Bounds from concavity in the t–J model on the staggered dimer ladder at n = 3/4

Spin-½ electrons move on an infinite one-dimensional lattice with sites A, B, C and D in each cell, and the operators c are projected so that no site is doubly occupied. Each cell's bonds, with the far end's cell offset in brackets, are of three types:
  α (strong legs): A–B, D–C(1), with t = 1, J = 1.5
  β (weak legs): C–D, B–A(1), with t = 0.3, J = 0.14
  γ (rungs): A–C, B–D, with t = 0.25, J = 0.09
Each site has three bonds.

  H = Σ_bonds [−t T_ij + J(S_i·S_j − (1/4) n_i n_j)],

with T_ij = Σ_σ (c†_iσ c_jσ + h.c.), n_i = n_i↑ + n_i↓ and S_i the spin at i. There are n = 3/4 electrons per site, or 3 per cell, and e is the ground-state energy per site. Let x = 0.25 be the hopping on the γ bonds. What do energy bounds at other values of x prove about w = ⟨∂H/∂x⟩ per site, in any ground state at x = 0.25?

Bounds on e and w are rounded outwards (lower ones down, upper ones up), and a tiny safety margin can shift even round values. Gaps come from the printed numbers.

Here w = −0.5⟨T_ij on γ bonds⟩, averaged over equivalent terms. The ground state at x = 0.25 is a trial state at any other x, so e(x) ≤ e(0.25) + (x − 0.25)w. A lower bound at a larger x therefore limits w from below, and one at a smaller x from above.

Lower bounds come from Anderson's argument. In a symmetry-averaged state equivalent terms have equal means, so one cell of H − μ Σ n_i has the same mean as any cluster operator h with the same total coefficient for each type of term. That mean is at least the lowest level of h over all particle numbers. All sites are equivalent. The coefficients are optimized on the sites A0 B0 C0 D0 C1, and then on A0 B0 D0 A1 B1 C1 D1 A2 B2 C2, there with T_ij and S_i·S_j allowed on further pairs, in 9 s a point. Sites are named by position, so B1 is site B of cell 1. Upper bounds are from matrix-product states of bond dimension up to 56. The gap between the two is given relative to the energy that the upper bound gains over uncorrelated sites, filled at random.

At x = 0.25, with sites numbered from 1 as listed, the coefficients on five sites, at μ = −0.21, round to
  h = −1.4 T_12 − 0.6 T_45 − 0.6 T_34 − 0.16 T_13 − 0.34 T_24 + 1.12 S_1·S_2 + 1.88 S_4·S_5 + 0.28 S_3·S_4 + 0.04 S_1·S_3 + 0.14 S_2·S_4 − 1.76 n_1 n_2 + 1.01 n_4 n_5 − 0.07 n_3 n_4 − 0.045 n_2 n_4 + 1.2 n_1 + 1.2 n_2 − 0.5 n_3 − 0.69 n_4 − 0.37 n_5.
With 0, 1, 2, … electrons the lowest levels are about 0.00, −1.47, −2.17, −2.316, −2.317, −2.285. The proved minimum gives e ≥ [−2.3167 − 0.21 × 3]/4 ≥ −0.7367. A separate certificate, not shown, has less rounded coefficients, and its own minimum over all particle numbers gives −0.7365.

At x = 0.5, the coefficients on five sites, at μ = −0.17, round to
  h = −1.38 T_12 − 0.62 T_45 − 0.6 T_34 − 0.32 T_13 − 0.68 T_24 + 1.23 S_1·S_2 + 1.77 S_4·S_5 + 0.28 S_3·S_4 + 0.09 S_1·S_3 + 0.09 S_2·S_4 − 1.35 n_1 n_2 + 0.6 n_4 n_5 − 0.07 n_3 n_4 + 0.02 n_1 n_3 − 0.065 n_2 n_4 + 0.83 n_1 + 0.78 n_2 − 0.51 n_3 − 0.42 n_4.
The levels are about 0.00, −1.50, −2.36, −2.527, −2.530, −2.45. The proved minimum gives e ≥ [−2.5301 − 0.17 × 3]/4 ≥ −0.7601. A separate certificate with less rounded coefficients gives −0.7594.

The table's other lower bounds, including all those on 10 sites, come from separate certificates that are not shown. Unless stated otherwise, what follows uses the better lower bound in each row.
x | lower bound, 5 sites | lower bound, 10 sites | upper bound | uncorrelated sites | gap
0 | −0.7293 | −0.6868 | – | – | –
0.0625 | −0.7296 | −0.6873 | – | – | –
0.125 | −0.7307 | −0.6888 | −0.6812 | −0.1216 | 1.4%
0.1875 | −0.7331 | −0.6915 | – | – | –
0.25 | −0.7365 | −0.6952 | −0.6872 | −0.1216 | 1.4%
0.375 | −0.7460 | −0.7057 | – | – | –
0.5 | −0.7594 | −0.7201 | −0.7117 | −0.1216 | 1.4%
0.75 | −0.7960 | −0.7579 | – | – | –
1 | −0.8411 | −0.8037 | – | – | –

The chords from x = 0.25 are:
  to 0: w ≤ (−0.6872 + 0.6868)/0.25 ≤ −0.001
  to 0.0625: w ≤ (−0.6872 + 0.6873)/0.1875 ≤ 0.001
  to 0.125: w ≤ (−0.6872 + 0.6888)/0.125 ≤ 0.013
  to 0.1875: w ≤ (−0.6872 + 0.6915)/0.0625 ≤ 0.069
  to 0.375: w ≥ (−0.7057 + 0.6872)/0.125 ≥ −0.148
  to 0.5: w ≥ (−0.7201 + 0.6872)/0.25 ≥ −0.132
  to 0.75: w ≥ (−0.7579 + 0.6872)/0.5 ≥ −0.142
  to 1: w ≥ (−0.8037 + 0.6872)/0.75 ≥ −0.156
So −0.132 ≤ w ≤ −0.001, from x = 0.5 and 0. The trial state has −0.064 (uncertified). With five sites the range is −0.206 to 0.169. The short chord to 0.375 is not the best, and over so small a step the gap 0.008 amounts to 0.064 in w.

At x = 0.125 the best chords go to 0.375 and 0: w ≥ (−0.7057 + 0.6812)/0.25 ≥ −0.098 and w ≤ (−0.6812 + 0.6868)/0.125 ≤ 0.045, against −0.032 in the trial state.
At x = 0.5 the best chords go to 1 and 0.25: w ≥ (−0.8037 + 0.7117)/0.5 ≥ −0.184 and w ≤ (−0.7117 + 0.6952)/0.25 ≤ −0.066, against −0.127 in the trial state.
These two ranges overlap, so they do not prove that w changes at all. Concavity also fills in the table: e(0.3125) is at least the average of −0.6952 and −0.7057, so at least −0.7005, and at most −0.6872 + 0.0625 × (−0.001) ≤ −0.6872.